Casimir bounds for spins 5/2 on a centred icosahedron

All 13 sites have spin s = 5/2. H = Σ J Sᵢ·Sⱼ over 42 bonds:
J = 3 on 1–6, 1–12, 1–13, 2–13, 3–5, 3–6, 3–13, 4–5, 4–8, 4–13, 5–6, 5–8, 5–13, 6–12, 6–13, 7–13, 8–9, 8–11, 8–13, 9–11, 9–13, 10–11, 10–12, 10–13, 11–12, 11–13, 12–13
J = 1 on 1–2, 1–3, 1–10, 2–3, 2–4, 2–9, 2–10, 3–4, 4–9, 5–7, 6–7, 7–8, 7–11, 7–12, 9–10
Bound E₀, the lowest of its 1.3×10¹⁰ energies, by splitting H into solvable pieces.

Bounds are rounded outwards (lower ones down, upper ones up). Gaps, the slack and its shares come from the printed numbers.

If H is a sum of pieces, E₀ is at least the sum of their lowest eigenvalues. S(A) sums the spins on the sites A, so S(A)² = Σ s(s+1) + 2Σ Sᵢ·Sⱼ. Two such spins of sizes a and b, coupled to c (written a ⊗ b → c), have S(A)·S(B) = [c(c+1) − a(a+1) − b(b+1)]/2. Images are under the 10 symmetries generated by (3 10)(4 9)(5 11)(6 12) and (1 3 4 9 10)(5 8 11 12 6).

Minimizing each bond, E₀ ≥ −15×(5/2)×(5/2 + 1) − 27×3×(5/2)×(5/2 + 1) = −840. That would need S₁₃·S(1…12) = −12×8.75 = −105, below its minimum −77.5.

A star is a site with some of its neighbours. A linear program shares the couplings among stars:
  3 S₁₃·S(1…12) ≥ −3×(5/2)×(30 + 1) = −232.5
  S₅·S(3,4,6,7,8) ≥ −(5/2)×(25/2 + 1) = −33.75 [5 images]
  0.5 S₁·S(2,3,6,12) ≥ −0.5×(5/2)×(10 + 1) = −13.75 [10 images]
  0.5 S₅·S(3,4,6) ≥ −0.5×(5/2)×(15/2 + 1) = −10.625 [10 images]
Pairs in several pieces get their full J: 2×0.5 = 1 on 1–2, 1–3; 1 + 4×0.5 = 3 on 1–6; 2×1 + 2×0.5 = 3 on 5–6 (and pairs equivalent by symmetry). So E₀ ≥ −232.5 − 5×33.75 − 10×13.75 − 10×10.625 = −645. No weights do better: ⟨Sᵢ·Sⱼ⟩ = −6.25 on 1–2, 1–3, 1–13, 2–13, 5–6, 5–7, 5–13; −7.5 on 1–6; −8.75 on 7–13 (and images) obeys all such inequalities at this energy. But it makes S(1,3,6,13)² = 35 + 2×(−4×6.25 − 2×7.5) = −45, below its minimum 0.

Adding triangles and tetrahedra:
  (1/4) S₁₃·S(1,2,3,4,7,9,10) ≥ −(1/4)×(5/2)×(35/2 + 1) = −185/16
  (1/4) S(1,2,3,13)² ≥ 0; likewise S(1,2,10,13)², S(2,3,4,13)², S(2,4,9,13)² and S(2,9,10,13)²
  (1/4) S(1,3,6,13)² ≥ 0; likewise S(1,10,12,13)², S(3,4,5,13)², S(4,8,9,13)² and S(9,10,11,13)²
  (3/8) S(1,6,12,13)² ≥ 0; likewise S(3,5,6,13)², S(4,5,8,13)², S(8,9,11,13)² and S(10,11,12,13)²
  (1/4) S(5,6,7,13)² ≥ 0; likewise S(5,7,8,13)², S(6,7,12,13)², S(7,8,11,13)² and S(7,11,12,13)²
  (7/8) S(1,6,12)² ≥ (7/8)×(1/2)×(3/2) = 21/32; likewise S(3,5,6)², S(4,5,8)², S(8,9,11)² and S(10,11,12)²
  (1/4) S₁₃·S(2,7) ≥ −(1/4)×(5/2)×(5 + 1) = −15/4
Pairs in several pieces get their full J: 2×1/2 = 1 on 1–2, 1–3, 5–7; 7/4 + 3/4 + 1/2 = 3 on 1–6, 5–6; 3/4 + 4×1/2 + 1/4 = 3 on 1–13; 5×1/2 + 2×1/4 = 3 on 2–13, 7–13; 2×3/4 + 3×1/2 = 3 on 5–13 (and pairs equivalent by symmetry). Subtract the squares' s(s+1) terms, (285/8)×(35/4) = 9975/32. So E₀ ≥ −185/16 + 5×21/32 − 15/4 − 9975/32 = −1295/4. Bicliques such as S(1,13)·S(2,3,6,10,12) gain nothing.

Any state's mean energy bounds E₀ from above. A collinear state with 2, 3, 4, 6, 7, 8, 10, 11 down frustrates 16 bonds and gives −18×18.75 − 8×6.25 + 7×6.25 + 9×18.75 = −175. In a coupled state Sᵢ acts as gᵢS(A) (projection theorem), with g = 1 at first. Joining A to B adds the energy K times the product S(A)·S(B), where K = Σ J gᵢgⱼ over the bonds between them:
  Align S(1,7,10) to 15/2: g = 1/3, inner bonds 1×6.25 = 6.25.
  Align S(2,4,6,11) to 10: g = 1/4, inner bonds 1×6.25 = 6.25.
  Align S(3,8) to 5: g = 1/2.
  Align S(5,9) to 5: g = 1/2.
  Align S(12,13) to 5: g = 1/2, inner bonds 3×6.25 = 18.75.
  S(3,8) with S(5,9), 5 ⊗ 5 → 4: product (20 − 30 − 30)/2 = −20, K = 3×3×(1/2)×(1/2) = 2.25, energy −45; g scales by 1/2 and 1/2.
  S(2,4,6,11) with S(3,5,8,9), 10 ⊗ 4 → 6: product (42 − 110 − 20)/2 = −44, K = 4×1×(1/4)×(1/4) + 6×3×(1/4)×(1/4) = 1.375, energy −60.5; g scales by (110 − 44)/42 = 11/7 and −4/7.
  S(1,7,10) with S(2…6,8,9,11), 15/2 ⊗ 6 → 25/2: product (168.75 − 63.75 − 42)/2 = 31.5, K = 4×1×(1/3)×(11/28) + 4×1×(−1/7)×(1/3) + 2×3×(1/3)×(11/28) = 47/42, energy 35.25; g scales by (63.75 + 31.5)/168.75 = 127/225 and 98/225.
  S(1…11) with S(12,13), 25/2 ⊗ 5 → 15/2: product (63.75 − 168.75 − 30)/2 = −67.5, K = 5×3×(127/675)×(1/2) + 6×3×(77/450)×(1/2) + 4×3×(−14/225)×(1/2) + 1×(127/675)×(1/2) = 3607/1350, energy −180.35.
So E₀ ≤ 2×6.25 + 18.75 − 45 − 60.5 + 35.25 − 180.35 = −219.35, with S = 15/2.

method | certified E₀ | relative gap to −241.53
42 bonds | ≥ −840.00 | 248%
+ 4767 stars | ≥ −645.00 | 167%
+ 70 triangles and tetrahedra | ≥ −323.75 | 34%
+ 402 bicliques | ≥ −323.75 | 34%
+ mixtures of S(A)², S(B)², S(A)·S(B) on pairs, ≤ 6 connected sites, stars or bicliques (0.3 s) | ≥ −268.13 | 11%
SDP, ⟨O†O⟩ ≥ 0 for O linear in the spins (16 moments, <0.1 s) | ≥ −295.64 | 22%
SDP, O quadratic (395 moments, 0.3 s) | ≥ −250.97 | 3.9%
collinear | ≤ −175.00 | 28%
coupled | ≤ −219.35 | 9.2%
matrix-product state (80 multiplets kept, S = 9/2, 18 s) | ≤ −241.53 | 0

Uncertified ⟨Sᵢ·Sⱼ⟩, averaged over images, in the matrix-product state (coupled state in brackets): −5.52 (1.80) on 1–2, 2.78 (−0.45) on 1–3, −2.97 (−2.55) on 1–6, −5.41 (−2.86) on 1–13, 6.13 (−5.78) on 2–13, −4.70 (−4.41) on 5–6, −1.71 (−0.22) on 5–7, 1.58 (−0.22) on 5–13, −6.93 (−6.35) on 7–13. The last split's slack, −241.53 + 323.75 = 82.22, divides among its pieces by how far their means in that state (from unrounded correlations) exceed their minima:
piece | mean | minimum | share with images
0.875 S(1,6,12)² | 4.4 | 21/32 | 23%
0.375 S(1,6,12,13)² | 3.47 | 0 | 21%
0.25 S(5,6,7,13)² | 2.8 | 0 | 17%
0.25 S(1,3,6,13)² | 2.55 | 0 | 16%
0.25 S(1,2,3,13)² | 2.3 | 0 | 14%
0.25 S₁₃·S(1,2,3,4,7,9,10) | −7.0 | −11.5625 | 6%
0.25 S₁₃·S(2,7) | −0.2 | −3.75 | 4%
Rounding makes the shares total 101%.